Certified bond orders and charges of an acyclic C₁₁H₁₃ anion in the extended Hubbard model

The neutral parent is C₁₁H₁₃, with the SMILES [CH2]C=C(C=C)C=C(C=C)C=C. Its 11 carbons, numbered in that order, have one π orbital each, and the 10 bonds are 1–2–3–4–5, 6–7–8–9, 10–11, 3–6 and 7–10. The Hamiltonian is H = −t Σ hᵢⱼ + U Σ nᵢ↑nᵢ↓ + V Σ (nᵢ − 1)(nⱼ − 1), where hᵢⱼ = Σσ (c†ᵢσ cⱼσ + h.c.) hops along a bond. Here t = 1, U = 3 and V = 1 on the bonds, so energies are in units of t.

Consider the lowest state of this finite lattice model with 12 π electrons and total spin S = Sᶻ = 0, or the equal mixture if there are several. We bound its expectation values of 10 local operators X, such as h₁₂, n₃, n₂↑n₂↓ and S₁·S₂. A bond's order is ⟨hᵢⱼ⟩/2.

Bounds are rounded outwards (lower ones down, upper ones up, after a tiny safety margin that can shift even round values). Ratios and percentages come from the printed numbers.

The Hückel levels are ±2.136, ±1.732, ±1 (twice), ±0.662 and 0, so 12 free electrons close a shell below a gap of 0.662. Atom by atom, the frontier orbitals are (0.41, 0, −0.41, 0, 0.41, 0, 0.41, 0, −0.41, 0, −0.41) at 0 and (0.33, −0.22, −0.18, −0.22, 0.33, 0.56, −0.18, −0.22, 0.33, −0.22, 0.33) at 0.662. A Lanczos vector of spin 0 over 213,444 determinants shows that the lowest singlet has ⟨H⟩ ≤ −6.4951, against −5.5191 for the best determinant found, a correlation energy of 0.9760. So that singlet's ⟨X⟩ lies between the least and greatest values over all moments that obey its ceiling on ⟨H⟩, make ⟨A†B⟩ a positive semidefinite matrix, and have ⟨A†Z⟩ = 0 for Z = Σnᵢ − 12 and the total Sᶻ and S⁺. They are also invariant under spin rotations and the eight permutations of the atoms that preserve H. A and B run over 1, cᵢσ, nᵢ, nᵢ↑nᵢ↓, cᵢ↑cᵢ↓ and the spins Sᵢ and the families below, together with adjoints, spin-rotated images and i ↔ j.

level | added | moments | ⟨H⟩ ≥ | room under the ceiling | room/correlation energy | seconds for all X
1 | nᵢ↓cᵢ↑ on the 11 atoms | 148 | −8.7366 | 2.2415 | 230% | 1.7
2 | c†c and cc on all 55 pairs (the D, Q and G conditions); Sᶻᵢcⱼ↑ + S⁻ᵢcⱼ↓ on the 10 bonds | 926 | −6.7237 | 0.2286 | 23% | 57
3 | nᵢcⱼ↑ on the 10 bonds; c†ⱼ↓cᵢ↑cᵢ↓ on the 10 bonds; Sᶻᵢcₖ↑ + S⁻ᵢcₖ↓ on the 11 pairs i, k two bonds apart | 1486 | −6.6103 | 0.1152 | 12% | 110
4 | stationarity conditions, ⟨[H, A†B]⟩ = 0, true of any eigenstate, for A and B of the form cᵢ↑ or nᵢ↓cᵢ↑ | 1509 | −6.6044 | 0.1093 | 11% | 110

Each end of each interval on ⟨X⟩ has its own verified certificate.

X | free electrons | level 1 | level 2 | level 3 | level 4 | symmetry-averaged trial state
h₁₂ | 1.720 | [0.62, 1.98] | [1.27, 1.76] | [1.382, 1.720] | [1.456, 1.652] | 1.611
h₂₃ | 0.935 | [0.09, 1.41] | [0.63, 1.10] | [0.694, 1.036] | [0.768, 0.966] | 0.843
h₃₆ | 1.220 | [−0.25, 1.42] | [0.78, 1.34] | [0.930, 1.303] | [0.992, 1.252] | 1.191
h₁₂ − h₂₃ | 0.785 | [−0.65, 1.79] | [0.24, 1.08] | [0.385, 0.992] | [0.503, 0.876] | 0.768
n₂ | 1.000 | [0.54, 1.55] | [0.85, 1.19] | [0.897, 1.135] | [0.977, 1.059] | 1.004
n₃ | 1.167 | [0.35, 1.75] | [0.91, 1.41] | [1.006, 1.361] | [1.104, 1.260] | 1.209
n₂↑n₂↓ | 0.250 | [0.00, 0.63] | [0.095, 0.288] | [0.120, 0.262] | [0.160, 0.216] | 0.180
n₃↑n₃↓ | 0.340 | [−0.01, 0.79] | [0.13, 0.47] | [0.194, 0.436] | [0.254, 0.369] | 0.328
S₁·S₂ | −0.277 | [−0.68, 0.68] | [−0.497, −0.304] | [−0.473, −0.330] | [−0.436, −0.361] | −0.413
S₂·S₃ | −0.082 | [−0.65, 0.65] | [−0.24, −0.02] | [−0.185, −0.046] | [−0.171, −0.056] | −0.096

Level 2 proves that bond 1–2 has a higher order than 2–3 and that the interaction lowers ⟨S₁·S₂⟩. Level 3 proves that atom 3 has a negative π charge. Level 4 proves that the interaction lowers ⟨n₂↑n₂↓⟩. Subtracting level 4's intervals of h₁₂ and h₂₃ would give [0.490, 0.884], 1.06 times as wide as bounding the difference itself. Stationarity narrows the intervals by 17% for S₂·S₃ up to 66% for n₂.

A worse trial state raises the ceiling. At level 3 the interval for h₂₃ then grows like this:

ceiling raised by | room | interval | width/√room
0 | 0.1152 | [0.694, 1.036] | 1.0
0.1 | 0.2152 | [0.625, 1.090] | 1.0
0.3 | 0.4152 | [0.523, 1.161] | 0.99
2 | 2.1152 | [0.001, 1.380] | 0.95

From the first row to the third, the width goes as the room to the power 0.49, near the ½ expected if the least energy at fixed ⟨X⟩ is quadratic in ⟨X⟩.